A moment bootstrap for the extended Hubbard model on the anisotropic triangular lattice at n = 1

Spin-½ electrons move on an infinite two-dimensional lattice. The bond vectors, in the lattice basis, are of two types:
  α (sides): (1,0), (0,1), with t = 1, V = 1
  β (one diagonal): (1,1), with t = 0.5, V = 0.5
Each site has six bonds.

  H = Σ_bonds [−t T_ij + V q_i q_j] + Σ_sites (U/2) q_i²,

with T_ij = Σ_σ (c†_iσ c_jσ + h.c.) and q_i = n_i − 1. Here U = 1. There is n = 1 electron per site, and e is the ground-state energy per site. Which families of operators raise the lower bound on e most?

Bounds on e are rounded outwards (lower ones down, upper ones up). Gaps and percentages come from the rounded bounds.

For any operators O_a, the matrix ⟨O_a† O_b⟩ is positive semidefinite. The expectation values (moments) of a ground state averaged over the symmetries of H obey this. So the least energy of all symmetric moments that do, and that have the given density, is a lower bound, which a sum of squares certifies. Sites are named by position, so 10 is the site at (1,0). The equation of motion
  [c↑(11), H] = −0.5 [c↑(00) + c↑(22)] − [c↑(01) + c↑(10) + c↑(12) + c↑(21)] + (n↓(11) − ½) c↑(11) + 0.5 [q(00) + q(22)] c↑(11) + [q(01) + q(10) + q(12) + q(21)] c↑(11)
suggests which O to try.

Positive density matrices on single bonds, kept throughout, give e ≥ −6.0991. At that optimum the amplitudes g = ⟨c†_i↑ c_j↑⟩ around a site have Σg² = 6 × 0.4903² ≈ 1.442, above Pauli's limit ⟨n↑⟩(1 − ⟨n↑⟩) = 0.500 × 0.500 ≈ 0.250. Operators are taken from windows: those of radius 0 and 1, counted in bonds, around the sites 00 01 02 10 11 12 hold 6 and 18 sites. Taking as O every c_i and c†_i in the largest window gives −3.7436. That optimum has Σg² = 4 × 0.2004² + 2 × 0.1122² ≈ 0.186. The site is empty, spin up, spin down or doubly occupied with probabilities 0.479, 0.021, 0.021 and 0.479, for which Cauchy–Schwarz allows 0.021(√0.479 + √0.479)² ≈ 0.040, so no state has these moments. Adding b_iσ = (2n_i,−σ − 1)c_iσ gives −3.1073.

Upper bounds come from trial states. Uncorrelated sites, filled at random so as to minimize just the on-site terms, have energy 0. A Hartree–Fock state in a doubled cell (densities that differ by up to 1.44 on equivalent sites) gives e ≤ −1.7793. Separate strips holding 5/6 of the bonds, in matrix-product states of bond dimension 50, give e ≤ −1.6186. A gap is the distance from a lower bound to −1.7793, relative to the energy 1.7793 gained over the uncorrelated sites.

Each round now tries every remaining family and keeps the best. One-site operators fill the window of radius 1, and the others that of radius 0, which has 9 bonds. Here a pair i, j is a bond; a triple i, j, k is any three connected sites; l is two bonds from i; S is the spin. Adjoints and all spin components are included. The 4-site ρ is the density matrix of the sites 00 01 10 11. A ground state also has ⟨[H, O]⟩ = 0, which is tried for number-conserving O of low degree whose equation needs no new moments. Trials above a size limit were skipped. Each entry is the rise of the rounded lower bound, in percent of the distance 1.3280 from −3.1073 to the upper bound, and 0 stands for anything under 0.05.
family | new moments at first | round 1 | round 2 | round 3
{n_i, n_i², S_i, c†_i c_j} | 184 | 66.6 | 1.1 | 0.4
{c_i c_i, c_i c_j} | 69 | 32.2 | 0 | 0
q_i c_j | 135 | 80.3 | kept | kept
S_i c_j | 163 | 3.2 | 1.5 | 1.6
c†_i c_j c_j | 139 | 1.3 | 0.5 | 0.6
S_i b_j | 163 | 5.1 | 0 | not tried
q_i b_j | 135 | 58.0 | 0.6 | not tried
c†_i c_j c_k | 1027 | 0.2 | 2.9 | kept
c†_i c_l | 31 | 0 | 0 | 0
S_i c_l | 138 | 0.2 | 0.2 | 0.4
4-site ρ | 283 | 60.2 | 0.9 | 0.5
⟨[H, O]⟩ = 0 | 0 | no equations | no equations | 0.2
Once q_i c_j is in, the gain from c†_i c_j c_k grows from 0.2% to 2.9%. Most of what {n_i, n_i², S_i, c†_i c_j} offered in round 1 is also supplied by q_i c_j. Most of what 4-site ρ offered in round 1 is also supplied by q_i c_j.

In the ladder each row adds to those above it. The last columns are some uncertified means at one optimum. Sums and limits use their unrounded values.
added | moments | largest matrix | seconds for this solve alone | lower bound | gap | q_i² | T_ij on α | q_i q_j on α | T_ij on β | q_i q_j on β | Σg² | its Cauchy–Schwarz limit
bonds only | 18 | 4 | <0.1 | −6.0991 | 243% | 0.598 | 1.961 | −0.598 | 1.961 | −0.598 | 1.442 | 0.240
c_i | 35 | 18 | <0.1 | −3.7436 | 110% | 0.958 | 0.801 | −0.958 | 0.449 | −0.958 | 0.186 | 0.040
b_i | 69 | 36 | <0.1 | −3.1073 | 75% | 0.755 | 0.715 | −0.755 | 0.337 | −0.755 | 0.142 | 0.185
q_i c_j | 204 | 54 | 0.1 | −2.0404 | 15% | 0.662 | 0.743 | −0.376 | 0.281 | 0.015 | 0.148 | 0.224
c†_i c_j c_k | 1317 | 126 | 6 | −2.0019 | 13% | 0.653 | 0.739 | −0.385 | 0.279 | 0.120 | 0.146 | 0.227
S_i c_j | 1526 | 144 | 8 | −1.9802 | 11% | 0.652 | 0.739 | −0.383 | 0.273 | 0.145 | 0.146 | 0.227
A spin with six neighbours has Σ_j S_i·S_j ≥ −2. In the row 'b_i', a site holds a spin with probability 0.246, which allows −0.492, yet the sum is −0.521. The later rows respect this to 0.01.

From the bound −1.9802 after round 3, leaving out q_i c_j costs 1.0694; c_i costs 0.2890; c†_i c_j c_k costs 0.0403; S_i c_j costs 0.0217; b_i costs 0.0118.

The gap 0.2009 of the best bound splits among the terms of H by the difference of their uncertified means:
term | coefficient per site | mean in the bound | in the best trial state | part of the gap
q_i² | 0.5 | 0.6521 | 0.7575 | 0.0527
T_ij on α bonds | −2 | 0.7386 | 0.6403 | 0.1966
q_i q_j on α bonds | 2 | −0.3825 | −0.5662 | −0.3674
T_ij on β bonds | −0.5 | 0.2731 | 0.0000 | 0.1366
q_i q_j on β bonds | 0.5 | 0.1451 | 0.5098 | 0.1824

Result: −1.9802 ≤ e ≤ −1.7793, a gap of 11%.